Weighted clusters for the spin-1/2 XXZ model on the trillium lattice, Δ = 0.5

Spins 1/2 sit on the infinite trillium lattice (a chiral cubic net with three triangles at each site). Its 3D cell has four sites (A1 to A4), and A2(0,0,−1) is A2 shifted by (0,0,−1) cells. Each cell's twelve bonds are equivalent, with J = 1: A1–A2, A1–A2(0,0,−1), A1–A3, A1–A3(0,1,0), A1–A4, A1–A4(1,0,0), A2–A3, A2–A3(1,0,0), A2–A4(1,0,1), A2–A4(1,−1,1), A3–A4(0,−1,0), A3–A4(0,−1,1).
H = Σ J (SˣᵢSˣⱼ + SʸᵢSʸⱼ + Δ SᶻᵢSᶻⱼ) counts each bond once, with Δ = 0.5 and ħ = 1. Bound the ground-state energy per site, e.

Bounds are rounded outwards (lower ones down, upper ones up), and a tiny safety margin can shift even round values. Unless stated otherwise, gaps and percentages come from the printed numbers.

Let t be the mean of ⟨SˣSˣ + SʸSʸ⟩ over the bonds and z that of ⟨SᶻSᶻ⟩ over the bonds. Then e = 3t + 1.5 z. One bond splits by its total Sᶻ, with levels −0.625, 0.375, 0.125. Term by term, e ≥ −3 × 0.625 = −1.8750.

Any state bounds e from above. These repeat a unit along the given cell vectors, perhaps with commuting or disjoint gates on top, so that interval arithmetic can evaluate them on the infinite lattice.
optimized unit | repeated by | e ≤
twelve unentangled spins | (1,0,0) (0,1,0) (0,0,3) | −0.375 + 10⁻⁶
twelve spins with 36 commuting gates exp(−iθSᶻSᶻ), one a bond, in local axes | (1,0,0) (0,1,0) (0,0,3) | −0.4428
one 12-site cluster | (1,0,0) (0,1,0) (0,0,3) | −0.4091
one 12-site cluster joined by three 4-site gates | (1,0,0) (0,1,0) (0,0,3) | −0.4368

For Anderson's cluster bound, spread one cell's total couplings, 12 for t and 6 for z, over the matching terms in a cluster, to make an operator W. Averaged over its symmetry copies, ⟨W⟩ = 4e in the ground state, so e ≥ λ/4 for its lowest eigenvalue λ. The weights can be tuned, and other terms added with weights that cancel over equivalent places, since neither changes that average. These are six of 50 clusters tried with tuned weights, each the best trade-off of bound and simplicity in its size range, except V, picked as a weaker contrast:
I, a triangle: A1, A2, A3
II, A1 with its six neighbours: A1, A2, A3, A4, A2(0,0,−1), A3(0,1,0), A4(1,0,0)
III, A1 with its six neighbours and one further site: A1, A2(0,0,−1), A4(1,0,0), A2, A3, A3(0,1,0), A4, A2(−1,0,0)
IV, a triangle with eight of its twelve neighbours: A1, A2, A3, A1(0,−1,0), A3(0,1,0), A4, A4(0,−1,0), A2(−1,0,0), A2(0,0,−1), A4(1,0,0), A4(0,−1,1)
V, a triangle with six of its twelve neighbours and three further sites: A1, A2, A3, A4, A4(1,0,0), A4(0,−1,0), A4(1,0,1), A4(0,−1,1), A4(1,−1,1), A1(0,−1,1), A2(−1,0,−1), A3(1,1,0)
VI, a pentagon with nine of its 15 neighbours: A1, A3, A2(−1,0,0), A1(−1,0,0), A4, A4(0,−1,1), A3(0,1,0), A2(−1,0,−1), A4(0,−1,0), A4(0,0,1), A2, A3(−1,0,0), A1(0,−1,0), A1(−1,0,1)

The table has certified lower bounds on e, with the number of free weights in brackets. The gap is from a row's best bound to the best trial state's energy, relative to that energy's magnitude, 0.4428.
cluster | sites | bonds | equal weights | tuned weights | added pair terms | added four-site terms | gap | seconds
I | 3 | 3 | −0.6251 | none free | none free | not run | 41% | <0.1
II | 7 | 9 | −0.6251 | −0.5482 (2) | none free | none free | 24% | 0.2
III | 8 | 10 | −0.7501 | −0.5482 (18) | −0.5481 (44) | not run | 24% | 0.5
IV | 11 | 15 | −0.6251 | −0.5396 (14) | −0.5368 (40) | not run | 21% | 2
V | 12 | 15 | −0.8846 | −0.6251 (4) | −0.6246 (10) | not run | 41% | 4
VI | 14 | 23 | −0.6293 | −0.5379 (22) | −0.5331 (78) | not run | 20% | 36
On VI, tuned weights close 49% of the gap from −0.6293 and added pair terms 2.6%. The 11 sites of IV beat the 12 of V by 0.0878.

Number the sites of IV from 1 to 11. Each row's terms share its weight evenly.
for | terms | equal weight | mean in a ground state of that W | tuned weight
t | 1–2, 2–3 | 1.6 | −0.222 | 2.834
t | 1–3 | 0.8 | −0.056 | 1.689
t | 1–5, 3–4 | 1.6 | −0.056 | 1.445
t | 1–6, 3–7 | 1.6 | −0.056 | 1.445
t | 1–9, 3–8 | 1.6 | −0.056 | 1.445
t | 1–10, 3–11 | 1.6 | −0.056 | 1.445
t | 4–7, 5–6 | 1.6 | −0.389 | 0.848
t | 8–11, 9–10 | 1.6 | −0.389 | 0.849
z | 1–2, 2–3 | 0.8 | −0.111 | 1.106
z | 1–3 | 0.4 | −0.028 | 0.957
z | 1–5, 3–4 | 0.8 | −0.028 | 0.843
z | 1–6, 3–7 | 0.8 | −0.028 | 0.843
z | 1–9, 3–8 | 0.8 | −0.028 | 0.843
z | 1–10, 3–11 | 0.8 | −0.028 | 0.843
z | 4–7, 5–6 | 0.8 | −0.194 | 0.283
z | 8–11, 9–10 | 0.8 | −0.194 | 0.282
Equal weights let t be −0.389 on 8–11 but −0.056 on the equivalent 1–10. Tuning gives these two terms the weights 0.42 and 0.72, and both means become −0.147 in a mixture of the tuned W's lowest states. For total Sᶻ = 1/2, 3/2, 5/2, 7/2, 9/2, W's lowest levels are −2.1582, −2.1582, −2.1230, −2.0733, −1.1451, and no other sector goes below the least of them. With these rounded weights, interval Cholesky factorization proves W ≥ −2.1583, so e ≥ −0.5396.

That optimum still tells apart operators that the lattice makes equivalent. Added terms equalize the sets (a), (b) and (c) in turn, each the best of up to four tried, using 16 of the 26 further free weights.
set | added terms | mean just before its turn | weight
(a) | SˣSˣ + SʸSʸ on 1–7, 3–6 | 0.057 | 0.105
(a) | SˣSˣ + SʸSʸ on 1–8, 3–9 | 0.057 | 0.056
(a) | SˣSˣ + SʸSʸ on 2–4, 2–5 | 0.037 | −0.012
(a) | SˣSˣ + SʸSʸ on 2–10, 2–11 | 0.037 | −0.015
(a) | SˣSˣ + SʸSʸ on 4–9, 5–8 | −0.074 | −0.031
(a) | SˣSˣ + SʸSʸ on 4–11, 5–10 | 0.024 | −0.038
(a) | SˣSˣ + SʸSʸ on 6–8, 7–9 | −0.074 | −0.014
(a) | SˣSˣ + SʸSʸ on 6–9, 7–8 | 0.024 | −0.051
(b) | SˣSˣ + SʸSʸ on 1–11, 3–10 | 0.073 | 0.056
(b) | SˣSˣ + SʸSʸ on 2–6, 2–7 | 0.058 | 0.04
(b) | SˣSˣ + SʸSʸ on 4–8, 5–9 | 0.015 | −0.096
(c) | Sᶻ₁Sᶻ₇, Sᶻ₃Sᶻ₆ | 0.026 | 0.054
(c) | Sᶻ₁Sᶻ₈, Sᶻ₃Sᶻ₉ | 0.017 | 0.061
(c) | Sᶻ₂Sᶻ₅, Sᶻ₂Sᶻ₄ | −0.004 | −0.034
(c) | Sᶻ₂Sᶻ₁₀, Sᶻ₂Sᶻ₁₁ | 0.001 | −0.04
(c) | Sᶻ₄Sᶻ₉, Sᶻ₅Sᶻ₈ | −0.007 | −0.021
(c) | Sᶻ₄Sᶻ₁₁, Sᶻ₅Sᶻ₁₀ | −0.002 | 0.007
(c) | Sᶻ₆Sᶻ₈, Sᶻ₇Sᶻ₉ | −0.012 | −0.015
(c) | Sᶻ₇Sᶻ₈, Sᶻ₆Sᶻ₉ | −0.020 | −0.012
The 16 earlier weights are now 2.575, 1.725, 1.437, 1.53, 1.422, 1.494, 0.91, 0.907, 1.04, 0.944, 0.879, 0.72, 1.076, 0.85, 0.2, 0.291. With this rounding, W ≥ −2.1531, so e ≥ −0.5383, a gain of 0.0013. With unrounded weights, the three steps bring 31%, 38% and 31% of the gain. The table's −0.5368 comes from a separate certificate, with all 40 free weights tuned to seven decimals.

The best lower bound is the table's entry for VI with added pair terms, whose certificate isn't printed. So −0.5331 ≤ e ≤ −0.4428, which is 0.0678 to 0.1581 below the unentangled state's −0.375. Diagonalizing 16 sites with periods (1,0,1) (1,0,−1) (0,2,0) gives an uncertified −0.4918.
uncertified mean | optimum of cluster VI | best trial state | difference × coefficient in e
t | −0.1455 | −0.1288 | 0.0501
z | −0.0644 | −0.0377 | 0.0401
The last column adds up to 0.0902, which differs from cluster VI's gap of 0.0903 owing to rounding.

Retuning cluster IV, without added terms, at other values of Δ gives these bounds, beside its uncertified means:
Δ | e ≥ | t | z
−0.1 | −0.4321 | −0.15 | −0.05
0.1 | −0.4656 | −0.15 | −0.06
0.3 | −0.5015 | −0.15 | −0.06
0.7 | −0.5795 | −0.15 | −0.07
0.9 | −0.6208 | −0.14 | −0.07
1.3 | −0.7076 | −0.14 | −0.07
Used as a trial state at another Δ, the original ground state has energy e + (3z)(Δ − 0.5), which can't be below that row's bound. Since e ≤ −0.4428, Δ = 1.3 gives z ≥ (−0.7076 + 0.4428)/2.4 ≥ −0.111 and Δ = −0.1 gives z ≤ (−0.4321 + 0.4428)/(−1.8) ≤ −0.005.